Which excitation classes a density-matrix bound needs: H₂SiSH⁻, (6e, 6o)

The model geometry is Cs, with these bond lengths in Å: Si–S 2.29; Si–H1, Si–H2 1.55; S–H3 1.35. Angles: H1–Si–S 95°, H3–S–Si 97°. Dihedral: H1–Si–S–H3 134°. H is the Coulomb Hamiltonian of 6 electrons in the 6 natural orbitals of a ¹A′ CASSCF/cc-pVDZ solution, with 14 inner orbitals (11 a′, 3 a″) kept full. This finite model is defined by its integrals in double precision, and its lower bounds say nothing about the continuum.

Orbitals (Cs labels; main atomic weights):
1 (a′): σ(Si–H); H1/H2 1s 47%, Si 3p 36%
2 (a″): σ(Si–H); H1/H2 1s 62%, Si 3p 36%
3 (a′): σ(S–H3); S 3p 49%, H3 1s 40%
4 (a′): σ*(S–H3); H3 1s 40%, S 3p 29%
5 (a′): σ*(Si–H, S–H); H1/H2 1s 31%, Si 3p 27%, Si 3s 15%
6 (a″): σ*(Si–H); Si 3p 55%, H1/H2 1s 36%

The determinant Φ with occupations |222000⟩ lies at −688.2117 hartree. E is H's lowest singlet eigenvalue, in millihartree (mEh) from there, and −E will be called the correlation energy. If operators are sorted by whether each index is filled or empty in Φ, which classes tighten the lower bound?

Energy bounds are rounded outwards (lower ones down, upper ones up). The gaps and percentages that follow come from the printed numbers.

⟨H⟩ is linear in the one- and two-electron density matrices (the moments), so its minimum under conditions that every state obeys is a lower bound, here certified in interval arithmetic. The minimizing moments are called the optimum. With annihilators a, occupations n = a†a and their total N, ⟨B†B⟩ ≥ 0 for any linear combination B of monomials aa (D), a†a† (Q) or a†a (G). For aaa (T1) or a†aa (T2), the three-electron terms cancel in ⟨B†B + BB†⟩ ≥ 0. The moments are spin-invariant, and obey the sum rules ⟨X(N − 6)⟩ = ⟨XS_z⟩ = 0 for X = 1 or a†a.

Full CI (95 ¹A′ functions) gives a state Ψ with the leading weights |222000⟩ 0.968, |220200⟩ 0.0067, |112011⟩ 0.0059, |202002⟩ 0.0039, |220110⟩ 0.0029, |112101⟩ 0.0022 and occupations 1.982, 1.976, 1.976, 0.025, 0.021, 0.020. Ψ proves E ≤ −43.3162 and is numerically exact, so a lower bound's gap to that is its own slack. DQG gives E ≥ −43.849 in 0.1 s, a gap of 0.5328 mEh, or 1.2% of the correlation energy.

Write o for an annihilator on the filled orbitals 1, 2 and 3, and v for one on the empty 4, 5 and 6. The column Φ has ⟨B†B⟩, or ⟨B†B + BB†⟩, in Φ for a monomial B on distinct spin orbitals. Moments are uncertified. Barring one class of monomials from the B of DQG gives:
class | monomials | Φ | E ≥ without it | factor on the gap
oo (D) | C(6,2) = 15 | 1 | −44.208 | ×1.67
ov (D) | 6×6 = 36 | 0 | −43.987 | ×1.26
vv (D) | C(6,2) = 15 | 0 | −44.237 | ×1.73
o†o† (Q) | C(6,2) = 15 | 0 | −44.158 | ×1.58
o†v† (Q) | 6×6 = 36 | 0 | −43.948 | ×1.19
v†v† (Q) | C(6,2) = 15 | 1 | −44.129 | ×1.53
o†o (G) | 6×6 = 36 | 0 | −45.020 | ×3.20
o†v (G) | 6×6 = 36 | 0 | −48.24 | ×9.24
v†o (G) | 6×6 = 36 | 1 | −48.05 | ×8.88
v†v (G) | 6×6 = 36 | 0 | −45.051 | ×3.26

Without vv, the optimum violates D, for example on orbitals 2 [σ(Si–H)] and 6 [σ*(Si–H)]. Take B₁ = a₂↓a₂↑ and B₂ = a₆↓a₆↑.
rounded mean of | Ψ | optimum
B₁†B₁ = n₂↑n₂↓ | 0.9835 | 0.9856
B₂†B₂ = n₆↑n₆↓ | 0.0054 | 0.0028
B₁†B₂ = a†₂↑a†₂↓a₆↓a₆↑ | −0.0630 | −0.0747
In the last column the cross term's size exceeds the Cauchy–Schwarz limit √(0.9856×0.0028) = 0.0525. For B = B₁ + 10B₂, ⟨B†B⟩ = 0.9856 + 100×0.0028 − 20×0.0747 = −0.2284, against 0.2635 in Ψ.

Without o†o†, the optimum violates Q, for example on orbitals 1 [σ(Si–H)] and 5 [σ*(Si–H, S–H)]. Take B₁ = a†₅↑a†₅↓ and B₂ = a†₁↑a†₁↓.
rounded mean of | Ψ | optimum
B₁†B₁ = (1−n₅↑)(1−n₅↓) = 1 − n₅↑ − n₅↓ + n₅↑n₅↓ | 0.9833 | 0.9885
B₂†B₂ = (1−n₁↑)(1−n₁↓) = 1 − n₁↑ − n₁↓ + n₁↑n₁↓ | 0.0036 | 0.0026
B₁†B₂ = a₅↓a₅↑a†₁↑a†₁↓ = a†₁↑a†₁↓a₅↓a₅↑ | −0.0377 | −0.0645
In the last column the cross term's size exceeds the Cauchy–Schwarz limit √(0.9885×0.0026) = 0.0507. For B = B₁ + 12B₂, ⟨B†B⟩ = 0.9885 + 144×0.0026 − 24×0.0645 = −0.1851, against 0.5969 in Ψ.

Without o†v, the optimum violates G, for example on orbitals 2 [σ(Si–H)], 3 [σ(S–H3)], 5 [σ*(Si–H, S–H)] and 6 [σ*(Si–H)]. Take B₁ = a†₆↓a₂↓, B₂ = a†₂↑a₆↑ and B₃ = a†₃↓a₅↓.
rounded mean of | Ψ | optimum
B₁†B₁ = n₂↓(1−n₆↓) = n₂↓ − n₂↓n₆↓ | 0.984 | 0.987
B₂†B₂ = (1−n₂↑)n₆↑ = n₆↑ − n₂↑n₆↑ | 0.006 | 0.012
B₃†B₃ = (1−n₃↓)n₅↓ = n₅↓ − n₃↓n₅↓ | 0.003 | 0.010
B₁†B₂ = a†₂↓a₆↓a†₂↑a₆↑ = a†₂↑a†₂↓a₆↓a₆↑ | −0.063 | −0.106
B₁†B₃ = a†₂↓a₆↓a†₃↓a₅↓ = −a†₂↓a†₃↓a₆↓a₅↓ | 0.001 | 0.085
B₂†B₃ = a†₆↑a₂↑a†₃↓a₅↓ = −a†₃↓a†₆↑a₅↓a₂↑ | 0.000 | 0.001
For B = B₁ + 4B₂ − 4B₃, the last column gives ⟨B†B⟩ = 0.987 + 16×0.012 + 16×0.010 − 8×0.106 − 8×0.085 − 32×0.001 = −0.221, against 0.616 in Ψ.

Now add one three-index class to DQG. An eigenvalue is the least value of a condition's mean square over B with coefficients of norm 1, here at the DQG optimum (– if above −10⁻⁵).
class | monomials | Φ | eigenvalue | E ≥ | gap closed
ooo (T1) | C(6,3) = 20 | 1 | – | −43.849 | 0%
oov (T1) | C(6,2)×6 = 90 | 0 | −0.0012 | −43.4938 | 67%
ovv (T1) | 6×C(6,2) = 90 | 0 | −0.0012 | −43.4463 | 76%
vvv (T1) | C(6,3) = 20 | 1 | – | −43.849 | 0%
o†oo (T2) | 6×C(6,2) = 90 | 0 | −0.00034 | −43.837 | 2.3%
o†ov (T2) | 6×6×6 = 216 | 0 | −0.0012 | −43.544 | 57%
o†vv (T2) | 6×C(6,2) = 90 | 1 | – | −43.849 | 0%
v†oo (T2) | 6×C(6,2) = 90 | 1 | – | −43.849 | 0%
v†ov (T2) | 6×6×6 = 216 | 0 | −0.0015 | −43.4373 | 77%
v†vv (T2) | 6×C(6,2) = 90 | 0 | −0.00057 | −43.804 | 8.4%

Within v†ov, the DQG optimum violates T2, for example on orbitals 1 [σ(Si–H)], 4 [σ*(S–H3)], 5 [σ*(Si–H, S–H)] and 6 [σ*(Si–H)]. Take B₁ = a†₆↓a₄↑a₁↑, B₂ = a†₅↓a₆↑a₁↑, B₃ = a†₄↓a₆↑a₁↑ and B₄ = a†₆↓a₅↑a₁↑ (braces are anticommutators).
rounded mean of | Ψ | DQG
{B₁†, B₁} = n₁↑n₄↑(1−n₆↓) + (1−n₁↑)(1−n₄↑)n₆↓ = n₆↓ + n₁↑n₄↑ − n₁↑n₆↓ − n₄↑n₆↓ | 0.01229 | 0.01132
{B₂†, B₂} = n₁↑(1−n₅↓)n₆↑ + (1−n₁↑)n₅↓(1−n₆↑) | 0.00700 | 0.00933
{B₃†, B₃} = n₁↑(1−n₄↓)n₆↑ + (1−n₁↑)n₄↓(1−n₆↑) | 0.00724 | 0.00763
{B₄†, B₄} = n₁↑n₅↑(1−n₆↓) + (1−n₁↑)(1−n₅↑)n₆↓ | 0.00645 | 0.00519
{B₁†, B₂} = −[n₁↑ + (1−n₁↑)]a†₄↑a†₅↓a₆↓a₆↑ = −a†₄↑a†₅↓a₆↓a₆↑ | −0.00240 | −0.00258
{B₁†, B₃} = −[n₁↑ + (1−n₁↑)]a†₄↑a†₄↓a₆↓a₆↑ = −a†₄↑a†₄↓a₆↓a₆↑ | −0.00154 | −0.00166
{B₁†, B₄} = [n₁↑(1−n₆↓) − (1−n₁↑)n₆↓]a†₄↑a₅↑ = (n₁↑ − n₆↓)a†₄↑a₅↑ | −0.00384 | −0.00392
{B₂†, B₃} = −[n₁↑n₆↑ − (1−n₁↑)(1−n₆↑)]a†₄↓a₅↓ = (1 − n₁↑ − n₆↑)a†₄↓a₅↓ | −0.00030 | 0.00027
{B₂†, B₄} = −[n₁↑ + (1−n₁↑)]a†₆↑a†₆↓a₅↓a₅↑ = −a†₆↑a†₆↓a₅↓a₅↑ | −0.00402 | −0.00476
{B₃†, B₄} = [n₁↑ + (1−n₁↑)]a†₆↑a†₆↓a₅↑a₄↓ = a†₆↑a†₆↓a₅↑a₄↓ | −0.00240 | −0.00258
For B = B₁ + B₂ + B₃ + 2B₄, the last column gives ⟨B†B + BB†⟩ = 0.01132 + 0.00933 + 0.00763 + 4×0.00519 − 2×0.00258 − 2×0.00166 − 4×0.00392 + 2×0.00027 − 4×0.00476 − 4×0.00258 = −0.00394, against 0.00281 in Ψ. Alone, this 4×4 block gives E ≥ −43.761, closing 17% of the gap.

Two classes in the same B also bring their cross terms. The best six of the 21 pairs within T1 or T2:
pair | their separate shares | E ≥ | gap closed
o†vv with v†ov | 0% and 77% | −43.3845 | 87%
ovv with ooo | 76% and 0% | −43.3873 | 87%
oov with vvv | 67% and 0% | −43.3898 | 86%
oov with ovv | 67% and 76% | −43.4041 | 84%
o†ov with v†ov | 57% and 77% | −43.4044 | 83%
o†ov with v†vv | 57% and 8.4% | −43.4109 | 82%

Across o†vv and v†ov, the DQG optimum violates T2, for example on orbitals 1, 2 [σ(Si–H)], 4 [σ*(S–H3)], 5 [σ*(Si–H, S–H)] and 6 [σ*(Si–H)]. Take B₁ = a†₂↓a₆↑a₅↑, B₂ = a†₆↓a₄↑a₂↑, B₃ = a†₆↓a₅↑a₂↑ and B₄ = a†₆↓a₆↑a₁↑, with {B₁†, B₂} = 0.
rounded mean of | Ψ | DQG
{B₁†, B₁} = (1−n₂↓)n₅↑n₆↑ + n₂↓(1−n₅↑)(1−n₆↑) = n₂↓ − n₂↓n₅↑ − n₂↓n₆↑ + n₅↑n₆↑ | 0.97830 | 0.98023
{B₂†, B₂} = n₂↑n₄↑(1−n₆↓) + (1−n₂↑)(1−n₄↑)n₆↓ | 0.01585 | 0.01580
{B₃†, B₃} = n₂↑n₅↑(1−n₆↓) + (1−n₂↑)(1−n₅↑)n₆↓ | 0.00925 | 0.01049
{B₄†, B₄} = n₁↑n₆↑(1−n₆↓) + (1−n₁↑)(1−n₆↑)n₆↓ | 0.00453 | 0.00380
{B₁†, B₃} = [n₅↑ + (1−n₅↑)]a†₆↑a†₆↓a₂↓a₂↑ = a†₆↑a†₆↓a₂↓a₂↑ | −0.06297 | −0.07373
{B₁†, B₄} = −[n₆↑ + (1−n₆↑)]a†₅↑a†₆↓a₂↓a₁↑ = −a†₅↑a†₆↓a₂↓a₁↑ | −0.03782 | −0.03241
{B₂†, B₃} = [n₂↑(1−n₆↓) − (1−n₂↑)n₆↓]a†₄↑a₅↑ = (n₂↑ − n₆↓)a†₄↑a₅↑ | −0.00453 | −0.00377
{B₂†, B₄} = [(1−n₆↓) + n₆↓]a†₂↑a†₄↑a₆↑a₁↑ = a†₂↑a†₄↑a₆↑a₁↑ | 0.00270 | 0.00310
{B₃†, B₄} = [(1−n₆↓) + n₆↓]a†₂↑a†₅↑a₆↑a₁↑ = a†₂↑a†₅↑a₆↑a₁↑ | 0.00449 | 0.00484
For B = B₁ + 11B₂ + 23B₃ − 31B₄, the last column gives ⟨B†B + BB†⟩ = 0.98023 + 121×0.01580 + 529×0.01049 + 961×0.00380 − 46×0.07373 + 62×0.03241 − 506×0.00377 − 682×0.00310 − 1426×0.00484 = −0.21278, against 1.05463 in Ψ. Alone, this 4×4 block gives E ≥ −43.842, closing 1.3% of the gap.

Across ovv and ooo, the DQG optimum violates T1, for example on orbitals 1 [σ(Si–H)], 3 [σ(S–H3)], 4 [σ*(S–H3)] and 5 [σ*(Si–H, S–H)]. Take B₁ = a₃↓a₃↑a₁↑, B₂ = a₄↓a₄↑a₁↑, B₃ = a₅↓a₅↑a₃↑ and B₄ = a₄↓a₄↑a₃↑, with {B₂†, B₃} = 0.
rounded mean of | Ψ | DQG
{B₁†, B₁} = n₁↑n₃↑n₃↓ + (1−n₁↑)(1−n₃↑)(1−n₃↓) = 1 − n₁↑ − n₃↑ − n₃↓ + n₁↑n₃↑ + n₁↑n₃↓ + n₃↑n₃↓ | 0.978648 | 0.978528
{B₂†, B₂} = n₁↑n₄↑n₄↓ + (1−n₁↑)(1−n₄↑)(1−n₄↓) | 0.012937 | 0.013219
{B₃†, B₃} = n₃↑n₅↑n₅↓ + (1−n₃↑)(1−n₅↑)(1−n₅↓) | 0.010439 | 0.011428
{B₄†, B₄} = n₃↑n₄↑n₄↓ + (1−n₃↑)(1−n₄↑)(1−n₄↓) | 0.002128 | 0.002099
{B₁†, B₂} = [n₁↑ + (1−n₁↑)]a†₃↑a†₃↓a₄↓a₄↑ = a†₃↑a†₃↓a₄↓a₄↑ | −0.082186 | −0.083714
{B₁†, B₃} = −[n₃↑ + (1−n₃↑)]a†₁↑a†₃↓a₅↓a₅↑ = −a†₁↑a†₃↓a₅↓a₅↑ | −0.006809 | −0.006639
{B₁†, B₄} = −[n₃↑ + (1−n₃↑)]a†₁↑a†₃↓a₄↓a₄↑ = −a†₁↑a†₃↓a₄↓a₄↑ | 0.016771 | 0.015717
{B₂†, B₄} = [n₄↑n₄↓ − (1−n₄↑)(1−n₄↓)]a†₁↑a₃↑ = −(1 − n₄↑ − n₄↓)a†₁↑a₃↑ | −0.003664 | −0.003613
{B₃†, B₄} = [n₃↑ + (1−n₃↑)]a†₅↑a†₅↓a₄↓a₄↑ = a†₅↑a†₅↓a₄↓a₄↑ | 0.003178 | 0.003560
For B = B₁ + 22B₂ − 19B₃ + 63B₄, the last column gives ⟨B†B + BB†⟩ = 0.978528 + 484×0.013219 + 361×0.011428 + 3969×0.002099 − 44×0.083714 + 38×0.006639 + 126×0.015717 − 2772×0.003613 − 2394×0.003560 = −0.155705, against 0.445631 in Ψ. Alone, this 4×4 block gains next to nothing.

From the best pair, classes are added according to the eigenvalue that they expose at the last optimum.
added | eigenvalue | spin-adapted operators | E ≥ | gap over −E | DQG gap closed | seconds
o†vv, v†ov | −0.0015 | 117 | −43.3845 | 0.16% | 87% | 0.2
o†oo | −0.00024 | 153 | −43.3594 | 0.10% | 92% | 0.2
o†ov | −0.00022 | 234 | −43.3258 | 0.022% | 98% | 0.5
v†vv | – | 270 | −43.3197 | 0.0081% | 99.3% | 0.6
v†oo, ooo, oov, ovv, vvv | not calculated | 396 | −43.3169 | 0.0016% | 99.9% | 0.8

With 30% of the operators, o†vv and v†ov bring 87% of what all of T1 and T2 bring.